Two-electron density-matrix bounds for CaCl, (9e, 8o)

The bond length is set to 2.42 Å. H is the Coulomb Hamiltonian of 9 electrons in the 8 natural orbitals of a ²A₁ CASSCF/cc-pVDZ solution, with 14 inner orbitals (8 a₁, 3 b₁, 3 b₂) kept full. This finite model is defined by its integrals in double precision, and its lower bounds say nothing about the continuum.

Orbitals (C2v labels; main atomic weights; outer means beyond the valence shells):
1 (a₁): Cl 3sσ
2 (b₁), 3 (b₂): Cl 3pπ
4 (a₁): Cl 3pσ
5 (a₁): σ on Ca; Ca 4s 81%, Ca 4p 15%
6 (a₁): outer Cl dσ
7 (b₁), 8 (b₂): outer Cl dπ

The determinant Φ with occupations |22221000⟩ and unpaired spins up lies at −1136.3521 hartree. E is H's lowest doublet eigenvalue, in millihartree (mEh) from there, and −E will be called the correlation energy. How closely does each positivity condition bound E, and what does it forbid?

Energy bounds are rounded outwards (lower ones down, upper ones up). The gaps and percentages that follow come from the printed numbers, and are rounded down where marked ≥.

⟨H⟩ is linear in the one- and two-electron density matrices (the moments), so its minimum under conditions that every state obeys is a lower bound, here certified in interval arithmetic. The minimizing moments are called the optimum. With annihilators a, occupations n = a†a and their total N, ⟨B†B⟩ ≥ 0 for any linear combination B of monomials aa (D), a†a† (Q) or a†a (G). For aaa (T1) or a†aa (T2), the three-electron terms cancel in ⟨B†B + BB†⟩ ≥ 0. With S_z = S = 1/2, the sum rules are ⟨X(N↑ − 5)⟩ = ⟨X(N↓ − 4)⟩ = ⟨XS₊⟩ = 0 for X = 1 or a†a. They fix 10 ↑↑, 20 ↑↓ and 6 ↓↓ electron pairs, and 3, 12 and 6 hole pairs. The 876 distinct moments fill blocks of these sizes.
operators | A₁ | A₂ | B₁ | B₂
D, Q, ΔS_z = 0 | 24 | 8 | 16 | 16
D, Q, ΔS_z = ±1 | 8 | 4 | 8 | 8
G, ΔS_z = 0 | 48 | 16 | 32 | 32
G, ΔS_z = ±1 | 24 | 8 | 16 | 16
T1, ΔS_z = ±1/2 | 64 | 48 | 56 | 56
T1, ΔS_z = ±3/2 | 12 | 16 | 14 | 14
T2, ΔS_z = ±1/2 | 224 | 144 | 184 | 184
T2, ΔS_z = ±3/2 | 64 | 48 | 56 | 56

H couples Φ by V = 146 mEh to a function with occupations |21211110⟩ that lies Δ = 2054 above it, so those two alone reach about Δ/2 − √(V² + Δ²/4) = −10. Full CI (616 ²A₁ functions) gives a state Ψ with the leading weights |22221000⟩ 0.980, |21211110⟩ 0.0037, |22111101⟩ 0.0037, |22201200⟩ 0.0024, |21121011⟩ 0.0022, |22201020⟩ 0.0017 and occupations 1.999, 1.990, 1.990, 1.981, 1.000, 0.014, 0.013, 0.013. Ψ proves E ≤ −46.1041 and is numerically exact, so a lower bound's gap to that is its own slack. Among cheaper upper bounds, CISD (79 functions) gives −45.14, CISDT (258 functions) gives −45.40 and CISDTQ (478 functions) gives −46.0961, with excitations counted by orbital occupations.

In the ladder, Pauli caps each spin orbital at one electron. An eigenvalue is the least value of a condition's mean square over B with coefficients of norm 1, and the last column has those below −10⁻⁵ of the next two conditions, at each optimum.
conditions | E ≥ | gap | gap over −E | seconds | eigenvalues
D | −4661 | 4614.8959 | 10010% | 0.3 | Q −3.0, G −14
D+Pauli | −2404 | 2357.8959 | 5114% | 0.2 | Q −1.0, G −5.3
DQ | −233.7 | 187.5959 | 407% | 0.3 | G −0.55, T1 −0.11
DG | −58.54 | 12.4359 | 27% | 0.4 | Q −0.016, T1 −0.016
DQG | −50.70 | 4.5959 | 10% | 0.5 | T1 −0.0035, T2 −0.0049
DQG+T1 | −47.562 | 1.4579 | 3.2% | 1 | T2 −0.00077
DQG+T2 | −46.1515 | 0.0474 | 0.10% | 6.3 | –
DQG+T1+T2 | −46.1511 | 0.0470 | 0.10% | 6.9 | –

D alone lets orbital 1 [Cl 3sσ] hold 4.18 electrons, and Pauli closes 49% of the D gap.

The D+Pauli optimum violates Q, for example on orbitals 1 [Cl 3sσ] and 4 [Cl 3pσ]. Take B₁ = a†₁↑a†₁↓ and B₂ = a†₄↑a†₄↓.
rounded mean of | Ψ | D+Pauli
B₁†B₁ = (1−n₁↑)(1−n₁↓) = 1 − n₁↑ − n₁↓ + n₁↑n₁↓ | 0.001 | 1.175
B₂†B₂ = (1−n₄↑)(1−n₄↓) = 1 − n₄↑ − n₄↓ + n₄↑n₄↓ | 0.006 | 1.011
B₁†B₂ = a₁↓a₁↑a†₄↑a†₄↓ = a†₄↑a†₄↓a₁↓a₁↑ | 0.002 | −2.088
In the last column the cross term's size exceeds the Cauchy–Schwarz limit √(1.175×1.011) = 1.090. For B = B₁ + B₂, ⟨B†B⟩ = 1.175 + 1.011 − 2×2.088 = −1.990, against 0.011 in Ψ. In all, Q closes 92% of the D+Pauli gap. Imposing this 2×2 block alone gives E ≥ −2327, or 3.5% of the gain from Q. All of Q on these 2 orbitals gives E ≥ −2167, or 11% of that gain.

The DQ optimum violates G, for example on orbitals 6 [outer Cl dσ] and 8 [outer Cl dπ]. Take B₁ = a†₈↑a₆↑ and B₂ = a†₆↓a₈↓.
rounded mean of | Ψ | DQ
B₁†B₁ = n₆↑(1−n₈↑) = n₆↑ − n₆↑n₈↑ | 0.006 | 0.003
B₂†B₂ = (1−n₆↓)n₈↓ = n₈↓ − n₆↓n₈↓ | 0.005 | −0.013
B₁†B₂ = a†₆↑a₈↑a†₆↓a₈↓ = a†₆↑a†₆↓a₈↓a₈↑ | 0.003 | 0.039
The last column's −0.013 for B₂ is already impossible, and the cross term makes it worse. For B = B₁ − B₂, ⟨B†B⟩ = 0.003 − 0.013 − 2×0.039 = −0.088, against 0.005 in Ψ. In all, G closes 98% of the DQ gap. Imposing this 2×2 block alone gives E ≥ −227.3, or 3.5% of the gain from G. All of G on these 2 orbitals gives E ≥ −222.2, or 6.3% of that gain.

The DG optimum violates Q, for example on orbitals 4 [Cl 3pσ] and 7, 8 [outer Cl dπ]. Take B₁ = a†₇↑a†₇↓, B₂ = a†₈↑a†₈↓ and B₃ = a†₄↑a†₄↓.
rounded mean of | Ψ | DG
B₁†B₁ = (1−n₇↑)(1−n₇↓) = 1 − n₇↑ − n₇↓ + n₇↑n₇↓ | 0.9905 | 0.9898
B₂†B₂ = (1−n₈↑)(1−n₈↓) = 1 − n₈↑ − n₈↓ + n₈↑n₈↓ | 0.9905 | 0.9898
B₃†B₃ = (1−n₄↑)(1−n₄↓) = 1 − n₄↑ − n₄↓ + n₄↑n₄↓ | 0.0060 | 0.0024
B₁†B₂ = a₇↓a₇↑a†₈↑a†₈↓ = a†₈↑a†₈↓a₇↓a₇↑ | 0.0023 | 0.0039
B₁†B₃ = a₇↓a₇↑a†₄↑a†₄↓ = a†₄↑a†₄↓a₇↓a₇↑ | −0.0414 | −0.0545
B₂†B₃ = a₈↓a₈↑a†₄↑a†₄↓ = a†₄↑a†₄↓a₈↓a₈↑ | −0.0414 | −0.0545
For B = B₁ + B₂ + 13B₃, the last column gives ⟨B†B⟩ = 0.9898 + 0.9898 + 169×0.0024 + 2×0.0039 − 26×0.0545 − 26×0.0545 = −0.4410, against 0.8468 in Ψ. In all, Q closes 63% of the DG gap. Imposing this 3×3 block alone gives E ≥ −58.25, or 3.7% of the gain from Q. All of Q on these 3 orbitals gives E ≥ −58.25, or 3.7% of that gain.

The DQG optimum violates T1, for example on orbitals 2 [Cl 3pπ], 4 [Cl 3pσ] and 7 [outer Cl dπ]. For B = a₇↓a₄↑a₂↓ (braces are anticommutators), {B†, B} = n₂↓n₄↑n₇↓ + (1−n₂↓)(1−n₄↑)(1−n₇↓) = 1 − n₂↓ − n₄↑ − n₇↓ + n₂↓n₄↑ + n₂↓n₇↓ + n₄↑n₇↓ has the mean 0.0004 in Ψ, but −0.0009 in that optimum. In all, T1 closes 68% of the DQG gap. Imposing this inequality alone gives E ≥ −50.68, or 0.6% of the gain from T1. All of T1 on these 3 orbitals gives E ≥ −50.60, or 3.2% of that gain.

The DQG optimum violates T2, for example on orbitals 2 [Cl 3pπ], 4 [Cl 3pσ], 6 [outer Cl dσ] and 7 [outer Cl dπ]. Take B₁ = a†₇↑a₇↓a₄↓ and B₂ = a†₆↑a₇↓a₂↓.
rounded mean of | Ψ | DQG
{B₁†, B₁} = n₄↓(1−n₇↑)n₇↓ + (1−n₄↓)n₇↑(1−n₇↓) = n₇↑ − n₄↓n₇↑ + n₄↓n₇↓ − n₇↑n₇↓ | 0.0026 | 0.0011
{B₂†, B₂} = n₂↓(1−n₆↑)n₇↓ + (1−n₂↓)n₆↑(1−n₇↓) | 0.0023 | −0.0004
{B₁†, B₂} = −[n₇↓ + (1−n₇↓)]a†₄↓a†₆↑a₇↑a₂↓ = −a†₄↓a†₆↑a₇↑a₂↓ | −0.0015 | −0.0022
The last column's −0.0004 for B₂ is already impossible, and the cross term makes it worse. For B = B₁ + B₂, ⟨B†B + BB†⟩ = 0.0011 − 0.0004 − 2×0.0022 = −0.0037, against 0.0019 in Ψ. In all, T2 closes 99% of the DQG gap. Imposing this 2×2 block alone gives E ≥ −50.57, or 2.9% of the gain from T2. All of T2 on these 4 orbitals gives E ≥ −49.79, or 20% of that gain.

The DQG+T1 optimum violates T2, for example on orbitals 1 [Cl 3sσ] and 5 [σ on Ca]. For B = a†₁↑a₅↓a₁↓, {B†, B} = (1−n₁↑)n₁↓n₅↓ + n₁↑(1−n₁↓)(1−n₅↓) = n₁↑ − n₁↑n₁↓ − n₁↑n₅↓ + n₁↓n₅↓ has the mean 0.00009 in Ψ, but −0.00015 in that optimum. In all, T2 closes 97% of the DQG+T1 gap. Imposing this inequality alone gives E ≥ −47.558, or 0.3% of the gain from T2. All of T2 on these 2 orbitals gives E ≥ −47.558, or 0.3% of that gain.

The optima's moments, here and above, are uncertified. In this selection, n with no arrow counts both spins, and S is an orbital's spin.
rounded mean of | Ψ | DQG+T1+T2 | DQG+T1 | DQG | DQ
n₁ | 1.999 | 1.999 | 1.998 | 1.998 | 1.971
n₂, n₃ | 1.990 | 1.990 | 1.989 | 1.987 | 1.930
n₄ | 1.981 | 1.981 | 1.981 | 1.982 | 1.923
n₅ | 1.000 | 1.000 | 1.001 | 1.002 | 1.035
n₆ | 0.014 | 0.014 | 0.015 | 0.016 | 0.070
n₇, n₈ | 0.013 | 0.013 | 0.013 | 0.014 | 0.070
a†₆↑a†₆↓a₄↓a₄↑ | −0.049 | −0.049 | −0.049 | −0.037 | −0.199
a†₇↑a†₇↓a₄↓a₄↑ | −0.041 | −0.041 | −0.043 | −0.047 | −0.115
a†₇↑a†₇↓a₂↓a₂↑ | −0.038 | −0.038 | −0.040 | −0.043 | −0.188
S₄·S₆ | −0.005 | −0.005 | −0.005 | −0.006 | 0.001
S₂·S₇ | −0.004 | −0.004 | −0.004 | −0.004 | 0.001

So −46.1511 ≤ E ≤ −46.1041. CISD provably holds at least 45.14/50.70 ≥ 89.0% of the correlation energy by DQG, and 45.14/46.1511 ≥ 97.8% by DQG+T1+T2.